Lattice gas on a chain with the infinite-range repulsion 216/r³, altered at short range

Each site of an infinite chain holds at most one classical particle, and every pair at distance r costs V(r) = 216/r³, except that V(4) = 27. Bound the least energy per site, E₀, over all configurations of density θ = 3/11, 1/2, 6/11 or 7/10.

Bounds, including those on the terms of a sum, are rounded outwards (lower ones down, upper ones up). Gaps come from the printed bounds.

Number the particles along the chain. The distance from one to its k-th successor is an integer with mean k/θ. If a potential U is convex, Jensen's inequality says that it costs least when that distance takes only the two nearest integers. Summing over k gives Hubbard's lower bound.

Here V = 216, 27, 8, 27, 1.728, 1, … is not convex, as its second difference is −44.272 at r = 4. The greatest convex U below V differs from it in U(4) = 4.864.

Another bound treats distances below R exactly, by a linear program over the frequencies of R-site windows. The positive tail can be dropped, or kept as a convex potential by extending it linearly inwards. For R = 5 the extension is 116/25, 3.912, 3.184 and 2.456 at r = 1, 2, 3 and 4, which leaves 5284/25, 23.088, 4.816 and 24.544 for the windows. Hubbard's bound on the convex part is then added to theirs.

At θ = 3/11, k = 1 to 3 cost at least (U(3) + 2U(4))/3 ≥ 5.90933, (2U(7) + U(8))/3 ≥ 0.56045 and U(11) ≥ 0.16228 per particle. Each further 3 in k adds 11 to the distances, and all those terms add at least 0.17598. The sum, times θ, gives E₀ ≥ 1.8567. The most even pattern, 10010001000 repeated, has E ≤ 5.8815. Repeating 10010010000 does better, with E ≤ 1.8720. So Hubbard's bound leaves a gap of 0.82% of that energy. The table gives the lower bounds from windows, with their gaps.

R | tail dropped | tail kept
5 | 1.4545 (22%) | 1.8567 (0.82%)
6 | 1.6116 (14%) | 1.8567 (0.82%)
8 | 1.7025 (9.1%) | 1.8715 (0.027%)
10 | 1.7792 (5.0%) | 1.8715 (0.027%)

So 1.8715 ≤ E₀ ≤ 1.8720.

At θ = 1/2, k = 1 costs at least U(2) = 27 per particle. Each further step in k adds 2 to the distances, and all those terms add at least 6.944. The sum, times θ, gives E₀ ≥ 16.972. The most even pattern, 10 repeated, has E ≤ 28.041. No period of up to 18 sites does better. So Hubbard's bound leaves a gap of 39%.

R | tail dropped | tail kept
5 | 27.000 (3.7%) | 28.040 (0.0036%)
6 | 27.000 (3.7%) | 28.040 (0.0036%)
8 | 27.499 (1.9%) | 28.040 (0.0036%)
10 | 27.710 (1.2%) | 28.040 (0.0036%)

So 28.040 ≤ E₀ ≤ 28.041, which meet to within rounding.

At θ = 6/11, k = 1 to 6 cost at least (U(1) + 5U(2))/6 = 58.5, (U(3) + 2U(4))/3 ≥ 5.9093, (U(5) + U(6))/2 = 1.364, (2U(7) + U(8))/3 ≥ 0.5604, (5U(9) + U(10))/6 ≥ 0.2829 and U(11) ≥ 0.1622 per particle. Each further 6 in k adds 11 to the distances, and all those terms add at least 0.4139. The sum, times θ, gives E₀ ≥ 36.650. The most even pattern, 11010101010 repeated, has E ≤ 44.701. No period of up to 18 sites does better. So Hubbard's bound leaves a gap of 18%.

R | tail dropped | tail kept
5 | 43.181 (3.4%) | 44.700 (0.0022%)
6 | 43.653 (2.3%) | 44.700 (0.0022%)
8 | 44.131 (1.3%) | 44.700 (0.0022%)
10 | 44.349 (0.79%) | 44.700 (0.0022%)

So 44.700 ≤ E₀ ≤ 44.701, which meet to within rounding.

At θ = 7/10, k = 1 to 7 cost at least (4U(1) + 3U(2))/7 = 135, (U(2) + 6U(3))/7 ≥ 10.7142, (5U(4) + 2U(5))/7 = 3.968, (2U(5) + 5U(6))/7 = 1.208, (6U(7) + U(8))/7 ≥ 0.6000, (3U(8) + 4U(9))/7 ≥ 0.3501 and U(10) = 0.216 per particle. Each further 7 in k adds 10 to the distances, and all those terms add at least 0.6589. The sum, times θ, gives E₀ ≥ 106.90. The most even pattern, 1110110110 repeated, has E ≤ 117.97. Domains that repeat 110 on 3/20 and 11110110110110110 on 17/20 of the chain do better, with E ≤ 115.78. So Hubbard's bound leaves a gap of 7.7%.

R | tail dropped | tail kept
5 | 113.20 (2.2%) | 115.75 (0.026%)
6 | 113.97 (1.6%) | 115.75 (0.026%)
8 | 114.82 (0.83%) | 115.77 (0.0086%)
10 | 115.20 (0.50%) | 115.77 (0.0086%)

So 115.77 ≤ E₀ ≤ 115.78, which meet to within rounding.

The linear programs took 0.5 s.